LiB⁷⁺ at a bond length of 0.6: from a local energy fitted at a few configurations to a proof

An electron moves around two fixed nuclei on the z axis: A, of charge 5, at z = −0.3, and B, of charge 3, at z = 0.3. The boron nucleus is A, not B. The electron's distances are a from A and b from B. E is the ground-state energy. In atomic units, without the constant Coulomb energy between A and B,
  H = −∇²/2 + V, with V = −5/a − 3/b.
A large variational calculation gives E ≈ −17.8042 (computed), and the continuum starts at 0. The task is to prove a lower bound without a basis set.

Use the prolate spheroidal coordinates λ = 5(a + b)/3 and μ = 5(a − b)/3, and let p = λ² − μ², so that λ ≥ 1, −1 ≤ μ ≤ 1 and V = 20μ/(3p) − 80λ/(3p). The lowest state is unique and has no nodes, so it is a function of λ and μ. With Δ = ∇²,
  |∇λ|² = 100(λ² − 1)/(9p), |∇μ|² = 100(1 − μ²)/(9p), ∇λ·∇μ = 0, Δλ = 200λ/(9p), Δμ = −200μ/(9p).

The local energy of φ = exp(−S) is
  W = Hφ/φ = V + ΔS/2 − |∇S|²/2.
For any state ψ of this form, integration by parts gives ⟨ψ|H − W|ψ⟩ = ∫|∇ψ − ψ∇φ/φ|²/2 ≥ 0, so E ≥ inf W (Barta's inequality). Here S must be finite inside the region. It may have cusps, but no kink across a surface, which would add a delta function to W. It is easy to choose the coefficients that maximize the lowest W on a sample of configurations, but that proves nothing, since the optimum tends to push W down wherever it is not sampled. So minimize W numerically to find a counterexample, a simple configuration where W is lower, add it to the sample, and optimize again. The coefficients are rounded one at a time, optimizing the rest again. Rounding can lower W a little. The final bound is a round number just below inf W, and its gap to E comes from the printed numbers. Where W can diverge, the constraint is that its leading coefficient is not negative. Limits are for ε → 0⁺.

Take S = αλ + βμ + γ/(3 − μ) + δλ/(2 + λ) + ημ⁴, for which
  W = 20(5α − 12)λ/(9p) + 20(3 − 5β)μ/(9p) + 200ημ²(1 − μ²)/(3p) − 400ημ⁴/(9p) + 100δλ/(9p(2 + λ)) − 100δ(λ² − 1)/(9p(2 + λ)²) − 100δλ²/(9p(2 + λ)²) + 100δλ(λ² − 1)/(9p(2 + λ)³) − 100γμ/(9p(3 − μ)²) + 100γ(1 − μ²)/(9p(3 − μ)³) − 50(α + δ/(2 + λ) − δλ/(2 + λ)²)²(λ² − 1)/(9p) − 50(1 − μ²)(β + 4ημ³ + γ/(3 − μ)²)²/(9p).
The last three terms of S were picked by scanning about 40 simple ones, with constants sized from the variational wave function. That scan already optimized S over all configurations, and proved E ≥ −17.926 with
  S = 1.757λ + 2.143μ − 11.58/(3 − μ) − 0.61λ/(2 + λ) + 0.01μ⁴.
Here the coefficients are found again from a sample, and the known optimum's gap to E sets how finely to round, and when to stop.

Begin with a sample of typical configurations, drawn at random from the variational wave function and moved to the nearest points of a coarse grid:
  λ = 1.5, μ = −0.5 (0.30 from A): W ≈ −21.667 + 8.3333α + 2.7778β + 0.32394γ + 1.0366δ + 4.8611η − (1.8634α + 0.30423δ)² − (1.4434β + 0.11783γ − 0.72169η)²
  λ = 2, μ = −0.5 (0.45 from A): W ≈ −15.111 + 5.9259α + 1.4815β + 0.17277γ + 0.46296δ + 2.5926η − (2.1082α + 0.26352δ)² − (1.0541β + 0.086048γ − 0.52705η)²
  λ = 2, μ = −1 (on the axis, 0.30 from A): W ≈ −20 + 7.4074α + 3.7037β + 0.23148γ + 0.5787δ − 14.815η − (2.357α + 0.29463δ)²
  λ = 1.25, μ = 0 (in the midplane): W ≈ −21.3333 + 8.88889α + 0.263374γ + 1.45006δ − (1.41421α + 0.26778δ)² − (1.88562β + 0.209513γ)²
  λ = 1.5, μ = −1 (on the axis, 0.15 from A): W = −50α²/9 − 800αδ/441 − 3200δ²/21609 + 40α/3 + 80β/9 + 5γ/9 + 5120δ/3087 − 320η/9 − 112/3
  λ = 2.5, μ = −1 (on the axis, 0.45 from A): W ≈ −13.9683 + 5.29101α + 2.1164β + 0.132275γ + 0.278703δ − 8.46561η − (2.35702α + 0.232792δ)²
  λ = 1.25, μ = −1 (on the axis, 0.075 from A): W ≈ −71.1111 + 24.6914α + 19.7531β + 1.23457γ + 4.02794δ − 79.0123η − (2.35702α + 0.4463δ)²
  λ = 2.5, μ = −0.5 (0.60 from A): W ≈ −11.67 + 4.63α + 0.9259β + 0.108γ + 0.2439δ + 1.62η − (2.205α + 0.2178δ)² − (0.8333β + 0.06803γ − 0.4167η)²
  λ = 2, μ = 0 (in the midplane): W ≈ −13.3333 + 5.55556α + 0.102881γ + 0.434028δ − (2.04124α + 0.255155δ)² − (1.17851β + 0.130946γ)²
  λ = 1, μ = 0 (between A and B, in the midplane): W = −50β²/9 − 100βγ/81 − 50γ²/729 + 100α/9 + 100γ/243 + 200δ/81 − 80/3
  λ = 1.5, μ = 0 (in the midplane): W ≈ −17.778 + 7.4074α + 0.1829γ + 0.92143δ − (1.7568α + 0.28683δ)² − (1.5713β + 0.17459γ)²
  λ = 1.1, μ = −0.5 (0.18 from A): W ≈ −34.028 + 12.731α + 5.787β + 0.67487γ + 2.4865δ + 10.127η − (1.1024α + 0.22943δ)² − (2.0833β + 0.17007γ − 1.0417η)²
The last six were added one at a time, because the fits to smaller samples overshot the computed E by too much or lost too much in rounding.

Round 1. The best coefficients for the sample are about η = −1.26, δ = −1.24, γ = 127.24, β = −11.126 and α = 1.4093, and the lowest W in it is then −12.107. That is above the computed E, so W must be lower somewhere else.
A counterexample is λ = 1, μ = 1 − ε (at B), where
  εW → 50α/9 − 50β/9 − 25γ/18 + 100δ/81 − 200η/9 − 10.
With these coefficients that is −91, so W → −∞. Add it to the sample.

Round 2. The best coefficients for the sample are about η = −0.15, δ = −0.65, γ = −2.33, β = 0.964 and α = 1.727, and the lowest W in it is then −17.380. That is above the computed E, so W must be lower somewhere else.
A counterexample is λ = 1, μ = −0.99 (between A and B, 0.0030 from A), where
  W ≈ −1671.7 + 558.35α + 552.76β + 34.896γ + 124.08δ − 2080η − (2.357β + 0.14805γ − 9.1481η)².
With these coefficients that is −35.4. Add it to the sample.

Round 3. The best coefficients for the sample are about η = −0.15, δ = −0.65, γ = −2.47, β = 1.003 and α = 1.7302, and the lowest W in it is then −17.427. That is above the computed E, so W must be lower somewhere else.
A counterexample is λ = 1, μ = 0.99 (between A and B, 0.0030 from B), where
  W ≈ −1008.4 + 558.35α − 552.76β − 135.45γ + 124.08δ − 2080η − (2.357β + 0.58341γ + 9.1481η)².
With these coefficients that is −31.0. Add it to the sample.

Round 4. The best coefficients for the sample are about η = −0.15, δ = −0.65, γ = −2.6, β = 1.0105 and α = 1.731, and the lowest W in it is then −17.439. That is above the computed E, so W must be lower somewhere else.
A counterexample is λ = 1, μ = −0.9 (between A and B, 0.030 from A), where
  W ≈ −171.9 + 58.48α + 52.63β + 3.648γ + 13δ − 99.47η − (2.357β + 0.155γ − 6.873η)².
With these coefficients that is −29.6. Add it to the sample.

Round 5. The best coefficients for the sample are about η = 0.002, δ = −0.61, γ = −8.64, β = 1.942 and α = 1.7447, and the lowest W in it is then −17.734. That is above the computed E, so W must be lower somewhere else.
A counterexample is λ = 1, μ = 0.9 (between A and B, 0.030 from B), where
  W ≈ −108.772 + 58.4795α − 52.6316β − 10.7348γ + 12.9955δ − 99.4737η − (2.35702β + 0.534472γ + 6.87308η)².
With these coefficients that is −24.33. Add it to the sample.

Round 6. The best coefficients for the sample are about η = 0.005, δ = −0.62, γ = −9.61, β = 2.01 and α = 1.7494, and the lowest W in it is then −17.786. That is above the computed E, so W must be lower somewhere else.
A counterexample is λ = 1, μ = 0.8 (between A and B, 0.060 from B), where
  W ≈ −59.259 + 30.864α − 24.691β − 4.058γ + 6.8587δ − 7.9012η − (2.357β + 0.48699γ + 4.8272η)².
With these coefficients that is −20.20. Add it to the sample.

Round 7. The best coefficients for the sample are about η = 0.007, δ = −0.615, γ = −10.56, β = 2.073 and α = 1.7522, and the lowest W in it is then −17.842.
A counterexample is λ = 1, μ = 0.7 (between A and B, 0.090 from B), where
  W ≈ −43.1373 + 21.7865α − 15.2505β − 1.96968γ + 4.84144δ + 11.7429η − (2.35702β + 0.445562γ + 3.23384η)².
With these coefficients that is −18.714. Add it to the sample.

Round 8. The best coefficients for the sample are about η = 0.008, δ = −0.61, γ = −11.27, β = 2.118 and α = 1.7542, and the lowest W in it is then −17.885.
A counterexample is λ = 1, μ = 0.6 (between A and B, 0.12 from B), where
  W ≈ −35.4167 + 17.3611α − 10.4167β − 1.00469γ + 3.85802δ + 15η − (2.35702β + 0.409205γ + 2.03647η)².
With these coefficients that is −18.092. Add it to the sample.

Round 9. The best coefficients for the sample are about η = −0.006, δ = −0.48, γ = −10.5, β = 2.0225 and α = 1.7386, and the lowest W in it is then −17.904.
A counterexample is λ = 1, μ = −0.8 (between A and B, 0.060 from A), where
  W ≈ −88.8889 + 30.8642α + 24.6914β + 1.91242γ + 6.85871δ − 7.90123η − (2.35702β + 0.163229γ − 4.82718η)².
With these coefficients that is −18.115. Add it to the sample.

Round 10. The best coefficients for the sample are about η = 0.009, δ = −0.6, γ = −11.57, β = 2.14 and α = 1.7545, and the lowest W in it is then −17.911.
A counterexample is λ = 1, μ = −0.7 (between A and B, 0.090 from A), where
  W ≈ −61.4379 + 21.7865α + 15.2505β + 1.33335γ + 4.84144δ + 11.7429η − (2.35702β + 0.172171γ − 3.23384η)².
With these coefficients that is −17.941. Add it to the sample.

Round 11. The best coefficients for the sample are about η = 0.004, δ = −0.55, γ = −11.16, β = 2.098 and α = 1.7485, and the lowest W in it is then −17.914.
A counterexample is λ = 1.3, μ = −0.8 (0.15 from A), where
  W ≈ −38.1 + 13.76α + 8.466β + 0.6557γ + 2.12δ − 2.709η − (1.911α + 0.3509δ)² − (1.38β + 0.09558γ − 2.827η)².
With these coefficients that is −17.988. Add it to the sample.

Round 12. The best coefficients for the sample are about η = 0.01, δ = −0.6, γ = −11.6, β = 2.145 and α = 1.755, and the lowest W in it is then −17.916.
No configuration is much lower now. With S = 1.755λ + 2.145μ − 11.6/(3 − μ) − 0.6λ/(2 + λ) + 0.01μ⁴, the inequality W ≥ −17.93, with its denominators cleared, was verified rigorously for all configurations by Bernstein subdivision. That proves E ≥ −17.93, which leaves a gap of 0.13 to the computed E. This bound is worse than the −17.926 that the scan had already proved. Without rounding, the lowest W in the sample could reach −17.913 (computed). So no coefficients can give more than about that, and the rest of the gap needs more terms.